NH⁷⁺ at a bond length of 0.4: bounding the mean inverse distance from the nucleus of charge 7 from both sides by a moment bootstrap

An electron moves around two fixed nuclei on the z axis: A, of charge 7, at z = −0.2, and B, of charge 1, at z = 0.2. Its distances are a from A and b from B. E is the ground-state energy. In atomic units, without the constant Coulomb energy between A and B,
  H = −∇²/2 + V, with V = −7/a − 1/b.
Take it as known from a trial state that E ≤ −26.9984. The trial state's other means are not bounds, however. The task is to bound the mean inverse distance from the nucleus of charge 7 in the exact state, without a basis set.

The configurations are |a − b| ≤ 0.4 ≤ a + b. Let c = (a² + b² − 0.16)/(2ab), the cosine of the angle between the directions to A and B. The lowest state is unique and has no nodes, so it is a function of a and b. With Δ = ∇²,
  |∇a|² = 1, |∇b|² = 1, ∇a·∇b = c, Δa = 2/a, Δb = 2/b.
The quantity to bound is the mean of O = 1/a. In the trial state, which comes from a large variational calculation, this mean is about 7.01 (computed).

Let ψ be the lowest state, ⟨X⟩ the mean of X with weight |ψ|², and g = ∇ ln ψ. For any function f, ⟨f(H − E)⟩ = 0, which after integrating by parts reads
  ⟨f|g|²/2 + f(V − E) − Δf/4⟩ = 0.
For any vector field Y, integrating by parts gives
  ⟨Y·g + div Y/2⟩ = 0,
where div(h∇v) = ∇h·∇v + hΔv. Here Y and ∇f must stay bounded near the charges, have no jumps, and grow at most like a power, so that no boundary term is left. The bootstrap keeps a few of these identities, forgets that they come from a wave function, and allows any probability distribution of the configuration and of g that satisfies them. The bound is the most extreme mean of any allowed distribution. An identity that this distribution already satisfies can't improve it alone. One that it violates may not either, if other distributions tie with it. To prove a bound, add the identities with multipliers, so that f and Y become sums. Completing the square in g gives
  ⟨f(V − E) − Δf/4 + div Y/2 − |Y|²/(2f)⟩ ≤ 0, provided that f ≥ 0.
As f ≥ 0, this stays true with E raised to −26.9984. Call the function in these brackets U. Then if O + U ≥ C everywhere, ⟨O⟩ ≥ C, and if O − U ≤ C everywhere, ⟨O⟩ ≤ C. “Proved” means that this was verified rigorously for all configurations by Bernstein subdivision. Proved bounds are rounded outwards. Limits are for ε → 0⁺, and a vanishing probability can still add to a mean that is large there. The distributions are rounded, so they meet even the kept identities only to within about 3% of their terms.

Each round scans a list of 27 simple identities for single additions, taking each f with its matching Y. It also looks for groups, by adding all the identities up to some degree and, if they gain, dropping the least useful in turn. It sets aside additions that gain too little, are numerically doubtful, or would bring more than 6 new identities or 14 in all. Of the rest it keeps the one with the largest estimate of ln(old gap/new gap)/(n + 1), even if another has a better bound. Here n is the number of identities added, and the gap is to the trial state's mean of O. Any other additions shown are picked afterwards, and only if their bounds are worse and don't nearly tie. The tests on the distributions also come afterwards, and play no part in the choice.

First the lower bound. Start with (1), (2) and (3):
  (1) f = 1: ⟨|g|²⟩/2 − 7⟨1/a⟩ − ⟨1/b⟩ − E = 0.
  (2) Y = ∇a: ⟨∇a·g⟩ + ⟨1/a⟩ = 0.
  (3) Y = ∇b: ⟨∇b·g⟩ + ⟨1/b⟩ = 0.
With f = 0.3 and Y = 1.1∇a + 0.3∇b, ⟨O⟩ ≥ 4.8 is proved.
The allowed distribution with the smallest ⟨O⟩ is about this one (computed), which no wave function has:
  probability 0.951 at a = 0.2, b = 0.6 (on the axis, on the side of A), with g = −3.67∇a − ∇b
  probability 0.049 at a = 0.6, b = 0.2 (on the axis, on the side of B), with g = −3.67∇a − ∇b
  probability 3ε at a = 0.4 + ε, b = ε (at B), with g = −3.67∇a − ∇b

Round 1. Some of the candidate identities, tested on this distribution with E = −26.9984:
  (4) f = b: ⟨b|g|²⟩/2 − ⟨1/b⟩/2 − 1 − 7⟨b/a⟩ − E⟨b⟩ = 0.
    Here the left side is 6.3 − 2.4 − 1.0 − 20.1 + 15.7 ≈ −1.5.
  (5) Y = b∇a: ⟨b∇a·g⟩ + ⟨b/a⟩ + ⟨c⟩/2 = 0.
    Here the left side is −2.71 + 2.87 + 0.50 ≈ 0.66.
  (6) Y = b∇b: ⟨b∇b·g⟩ + 3/2 = 0.
    Here the left side is −2.71 + 1.50 ≈ −1.21.
  (7) f = a: ⟨a|g|²⟩/2 − ⟨1/a⟩/2 − 7 − ⟨a/b⟩ − E⟨a⟩ = 0.
    Here the left side is 2.39 − 2.42 − 7.00 − 1.66 + 5.93 ≈ −2.76.
  (8) Y = a∇a: ⟨a∇a·g⟩ + 3/2 = 0.
    Here the left side is −1.03 + 1.50 ≈ 0.47.
  (9) Y = a∇b: ⟨a∇b·g⟩ + ⟨a/b⟩ + ⟨c⟩/2 = 0.
    Here the left side is −1.03 + 1.66 + 0.50 ≈ 1.13.
Adding identities to those kept so far would give (computed):
  (4), (5) and (6): ⟨O⟩ ≥ 5.90
  (7), (8) and (9): ⟨O⟩ ≥ 6.12
Keep (7), (8) and (9). Leaving one of them out would give, for example (computed):
  (7) and (8) alone: ⟨O⟩ ≥ 5.00
  (7) and (9) alone: ⟨O⟩ ≥ 5.68
With f = 0.002 + 1.47a and Y = (9a − 0.1)∇a + (1.6a − 0.05)∇b, ⟨O⟩ ≥ 6.09 is proved.
The allowed distribution with the smallest ⟨O⟩ is about this one (computed), which no wave function has:
  probability 0.72 at a = 0.286, b = 0.686 (on the axis, on the side of A), with g = −5.86∇a − 0.96∇b
  probability 0.28 at a = 0.0775, b = 0.3225 (between A and B, on the side of A), with g = −5.15∇a − 0.64∇b
  probability 1.8ε at a = 0.4 + ε, b = ε (at B), with g = −5.93∇a − ∇b

Round 2. Some of the candidate identities, tested on this distribution with E = −26.9984:
  (10) f = a³: ⟨a³|g|²⟩/2 − 3⟨a⟩ − ⟨a³/b⟩ − 7⟨a²⟩ − E⟨a³⟩ = 0.
    Here the left side is 0.393 − 0.683 − 0.140 − 0.424 + 0.458 ≈ −0.396.
  (11) Y = a³∇a: ⟨a³∇a·g⟩ + 5⟨a²⟩/2 = 0.
    Here the left side is −0.115 + 0.151 ≈ 0.036.
  (12) Y = a³∇b: ⟨a³∇b·g⟩ + ⟨a³/b⟩ + 3⟨a²c⟩/2 = 0.
    Here the left side is −0.114 + 0.140 + 0.086 ≈ 0.112.
  (6) as above.
    Here the left side is −2.96 + 1.50 ≈ −1.46.
  (5) as above.
    Here the left side is −3.78 + 2.89 + 0.22 ≈ −0.67.
  (4) as above.
    Here the left side is 12.4 − 1.9 − 1.0 − 20.2 + 15.8 ≈ 5.1.
Adding identities to those kept so far would give (computed):
  (10), (11) and (12): ⟨O⟩ ≥ 6.71
  (6): ⟨O⟩ ≥ 6.28
  (5): ⟨O⟩ ≥ 6.17
  (4), (5) and (6): ⟨O⟩ ≥ 6.39
Keep (10), (11) and (12). Leaving one of them out would give, for example (computed):
  (10) and (12) alone: ⟨O⟩ ≥ 6.55
  (10) and (11) alone: no gain (meaning under about 1% of what is left to gain)
With f = 0.0038 + 1.86a + 0.05a³ and Y = (−0.04 + 12.8a − 9a³)∇a + (0.015 + 0.4a + 9a³)∇b, ⟨O⟩ ≥ 6.69 is proved.

Round 3. Some of the candidate identities:
  (13) Y = a²∇b: ⟨a²∇b·g⟩ + ⟨a²/b⟩ + ⟨ac⟩ = 0.
  (14) f = b²: ⟨b²|g|²⟩/2 − 3/2 − 7⟨b²/a⟩ − ⟨b⟩ − E⟨b²⟩ = 0.
  (15) Y = b²∇a: ⟨b²∇a·g⟩ + ⟨b²/a⟩ + ⟨bc⟩ = 0.
  (16) Y = b²∇b: ⟨b²∇b·g⟩ + 2⟨b⟩ = 0.
Adding identities to those kept so far would give (computed):
  (4): ⟨O⟩ ≥ 6.90
  (13): ⟨O⟩ ≥ 6.73
  (14), (15) and (16): ⟨O⟩ ≥ 6.89
Keep (4). With f = 0.1147 + 1.855a + 0.11b + 0.034a³ and Y = (1.04 + 13a − 7.5a³)∇a + (−0.03 + 1.2a + 7.5a³)∇b, ⟨O⟩ ≥ 6.901 is proved.
The allowed distribution with the smallest ⟨O⟩ is about this one (computed), which no wave function has:
  probability 0.7969 at a = 0.242, b = 0.47 (on the side of A), with g = −6.63∇a − 0.6∇b
  probability 0.087 at a = 0.035, b = 0.365 (between A and B, on the side of A), with g = −6.8∇a − 0.056∇b
  probability 0.064 at a = 0.15, b = 0.25 (between A and B, on the side of A), with g = −7.05∇a − 0.42∇b
  probability 0.033 at a = 0.05, b = 0.45 (on the axis, on the side of A), with g = −6.57∇a − 0.12∇b
  probability 0.019 at a = 0.455, b = 0.055 (on the axis, on the side of B), with g = −6.46∇a − 1.3∇b
  probability 0.0001 at a = 4.2, b = 4.2 (in the midplane), with g = 45.9∇a − 51.5∇b

Round 4. Some of the candidate identities, tested on this distribution with E = −26.9984:
  (17) f = ab: ⟨ab|g|²⟩/2 − ⟨a/b⟩/2 − ⟨b/a⟩/2 − ⟨a⟩ − 7⟨b⟩ − ⟨c⟩/2 − E⟨ab⟩ = 0.
    Here the left side is 2.35 − 0.31 − 1.43 − 0.22 − 3.07 − 0.16 + 2.62 ≈ −0.22.
  (18) Y = ab∇a: ⟨ab∇a·g⟩ + 3⟨b⟩/2 + ⟨ac⟩/2 = 0.
    Here the left side is −0.671 + 0.658 + 0.050 ≈ 0.037.
  (19) Y = ab∇b: ⟨ab∇b·g⟩ + 3⟨a⟩/2 + ⟨bc⟩/2 = 0.
    Here the left side is −0.365 + 0.324 + 0.083 ≈ 0.042.
  (20) f = ab²: ⟨ab²|g|²⟩/2 − 3⟨a⟩/2 − ⟨b²/a⟩/2 − ⟨ab⟩ − 7⟨b²⟩ − ⟨bc⟩ − E⟨ab²⟩ = 0.
    Here the left side is 1.26 − 0.32 − 0.61 − 0.10 − 1.40 − 0.17 + 1.39 ≈ 0.05.
  (21) Y = ab²∇b: ⟨ab²∇b·g⟩ + 2⟨ab⟩ + ⟨b²c⟩/2 = 0.
    Here the left side is −0.213 + 0.194 + 0.043 ≈ 0.024.
  (22) Y = ab²∇a: ⟨ab²∇a·g⟩ + 3⟨b²⟩/2 + ⟨abc⟩ = 0.
    Here the left side is −0.345 + 0.300 + 0.047 ≈ 0.002.
  (6) as above.
    Here the left side is −1.32 + 1.50 ≈ 0.18.
  (5) as above.
    Here the left side is −3.03 + 2.86 + 0.16 ≈ −0.01.
Adding identities to those kept so far would give (computed):
  (17), (18) and (19): ⟨O⟩ ≥ 6.929
  (20), (21) and (22): ⟨O⟩ ≥ 6.936
  (6): ⟨O⟩ ≥ 6.910
  (5): no gain
Keep (20), (21) and (22). Leaving one of them out would give, for example (computed):
  (20) and (21) alone: ⟨O⟩ ≥ 6.910
  (20) and (22) alone: ⟨O⟩ ≥ 6.916
With f = 0.0039 + 1.867a + 0.03b − 0.534a³ + 0.6ab² and Y = (0.1 + 13a − 10.5a³ + 4ab²)∇a + (−0.037 + 0.95a + 6.1a³ + 0.7ab²)∇b, ⟨O⟩ ≥ 6.932 is proved.

Now the upper bound. Start with (1), (2) and (3).
With f = 0.3 and Y = 3.1∇a + 0.3∇b, ⟨O⟩ ≤ 11.2 is proved.
The allowed distribution with the largest ⟨O⟩ is about this one (computed), which no wave function has:
  probability 1 at a = 0.2, b = 0.6 (on the axis, on the side of A), with g = −10.3∇a − ∇b
  probability 9.5ε at a = 0.4 + ε, b = ε (at B), with g = −10.3∇a − ∇b
  probability 6.2ε at a = ε, b = 0.4 + ε (at A), with g = −10.3∇a − ∇b

Round 1. Some of the candidate identities, tested on this distribution with E = −26.9984:
  (23) f = a²: ⟨a²|g|²⟩/2 − 3/2 − ⟨a²/b⟩ − 7⟨a⟩ − E⟨a²⟩ = 0.
    Here the left side is 2.55 − 1.50 − 1.59 − 1.40 + 1.08 ≈ −0.86.
  (24) Y = a²∇a: ⟨a²∇a·g⟩ + 2⟨a⟩ = 0.
    Here the left side is −0.452 + 0.400 ≈ −0.052.
  (13) as above.
    Here the left side is −0.45 + 1.59 + 0.20 ≈ 1.34.
  (7) as above.
    Here the left side is 12.8 − 5.6 − 7.0 − 4.1 + 5.4 ≈ 1.5.
  (8) as above.
    Here the left side is −2.26 + 1.50 ≈ −0.76.
  (9) as above.
    Here the left side is −2.26 + 4.13 + 0.50 ≈ 2.37.
  (17) as above.
    Here the left side is 7.66 − 2.07 − 2.74 − 0.20 − 4.20 − 0.50 + 3.24 ≈ 1.19.
  (18) as above.
    Here the left side is −1.36 + 0.90 + 0.10 ≈ −0.36.
  (19) as above.
    Here the left side is −1.36 + 0.30 + 0.30 ≈ −0.76.
  (4) as above.
    Here the left side is 38.3 − 5.6 − 1.0 − 38.4 + 16.2 ≈ 9.5.
  (5) as above.
    Here the left side is −6.78 + 5.48 + 0.50 ≈ −0.80.
Adding identities to those kept so far would give (computed):
  (13), (23) and (24): ⟨O⟩ ≤ 8.0
  (7), (8) and (9): ⟨O⟩ ≤ 8.7
  (17), (18) and (19): no gain
  (4), (5), (7) and (8): ⟨O⟩ ≤ 7.6
Keep (4), (5), (7) and (8). Leaving one of them out would give, for example (computed):
  (4), (5) and (7) alone: ⟨O⟩ ≤ 8.8
  (4), (5) and (8) alone: ⟨O⟩ ≤ 8.7
With f = 0.546 − 1.19a + 1.19b and Y = (4 − 9a + 9b)∇a + 0.71∇b, ⟨O⟩ ≤ 7.6 is proved.

Round 2. Adding identities to those kept so far would give (computed):
  (13), (23) and (24): ⟨O⟩ ≤ 7.27
  (6): ⟨O⟩ ≤ 7.48
  (17), (18) and (19): ⟨O⟩ ≤ 7.38
  (9): ⟨O⟩ ≤ 7.50
Keep (13), (23) and (24). Leaving one of them out would give, for example (computed):
  (13) and (23) alone: ⟨O⟩ ≤ 7.33
  (23) and (24) alone: ⟨O⟩ ≤ 7.28
With f = 0.843 − 2.34a + 0.4b + 1.6a² and Y = (5.66 − 15a + 3b + 10a²)∇a + (0.3 + 0.4a²)∇b, ⟨O⟩ ≤ 7.28 is proved.
The allowed distribution with the largest ⟨O⟩ is about this one (computed), which no wave function has:
  probability 0.378 at a = 0.28, b = 0.68 (on the axis, on the side of A), with g = −7.32∇a − 0.57∇b
  probability 0.33 at a = 0.2025, b = 0.1975 (between A and B, on the side of B), with g = −7.06∇a − 0.62∇b
  probability 0.28 at a = 0.066, b = 0.466 (on the axis, on the side of A), with g = −6.93∇a − 0.34∇b
  probability 0.012 at a = 0.62, b = 0.22 (on the axis, on the side of B), with g = −9.07∇a − 4.76∇b
  probability 0.14ε at a = 0.4 + ε, b = ε (at B), with g = −7.73∇a − 2.2∇b

Round 3. Some of the candidate identities, tested on this distribution with E = −26.9984:
  (6) as above.
    Here the left side is −2.59 + 1.50 ≈ −1.09.
  (9) as above.
    Here the left side is −0.642 + 0.623 + 0.170 ≈ 0.151.
  (19) as above.
    Here the left side is −0.568 + 0.298 + 0.162 ≈ −0.108.
Adding identities to those kept so far would give (computed):
  (6) and (9): ⟨O⟩ ≤ 7.099
  (19): ⟨O⟩ ≤ 7.157
  (6): ⟨O⟩ ≤ 7.146
  (9): ⟨O⟩ ≤ 7.180
Keep (6) and (9). With f = 1.26395 − 2.414a + 0.373b + 0.94a² and Y = (8.686 − 16a + 2.5b + 5a²)∇a + (0.305 + 0.75a − 0.14b + 0.2a²)∇b, ⟨O⟩ ≤ 7.104 is proved.
The allowed distribution with the largest ⟨O⟩ is about this one (computed), which no wave function has:
  probability 0.484 at a = 0.145, b = 0.361 (on the side of A), with g = −6.9∇a − 0.34∇b
  probability 0.41 at a = 0.27, b = 0.57 (on the side of A), with g = −6.89∇a − 0.5∇b
  probability 0.053 at a = 0.026, b = 0.426 (on the axis, on the side of A), with g = −6.86∇a − 0.19∇b
  probability 0.029 at a = 0.62, b = 0.22 (on the axis, on the side of B), with g = −5.88∇a − 3.87∇b
  probability 0.024 at a = 0.15, b = 0.25 (between A and B, on the side of A), with g = −6.91∇a − 0.38∇b
  probability 0.36ε at a = 0.4 + ε, b = ε (at B), with g = −6.88∇a − 1.4∇b

Round 4. Some of the candidate identities, tested on this distribution with E = −26.9984:
  (10) as above.
    Here the left side is 0.579 − 0.612 − 0.073 − 0.363 + 0.447 ≈ −0.022.
  (11) as above.
    Here the left side is −0.137 + 0.129 ≈ −0.008.
  (18) as above.
    Here the left side is −0.682 + 0.665 + 0.048 ≈ 0.031.
Adding identities to those kept so far would give (computed):
  (10) and (11): ⟨O⟩ ≤ 7.080
  (18): ⟨O⟩ ≤ 7.089
Keep (10) and (11). Leaving one of them out would give, for example (computed):
  (10) alone: ⟨O⟩ ≤ 7.090
With f = 1.2776 − 1.848a + 0.315b − 1.09a² + 1.6a³ and Y = (9.11 − 14.2a + 2b − 6a² + 10a³)∇a + (0.265 + 0.9a − 0.15b)∇b, ⟨O⟩ ≤ 7.082 is proved.

Together, 6.932 ≤ ⟨O⟩ ≤ 7.082.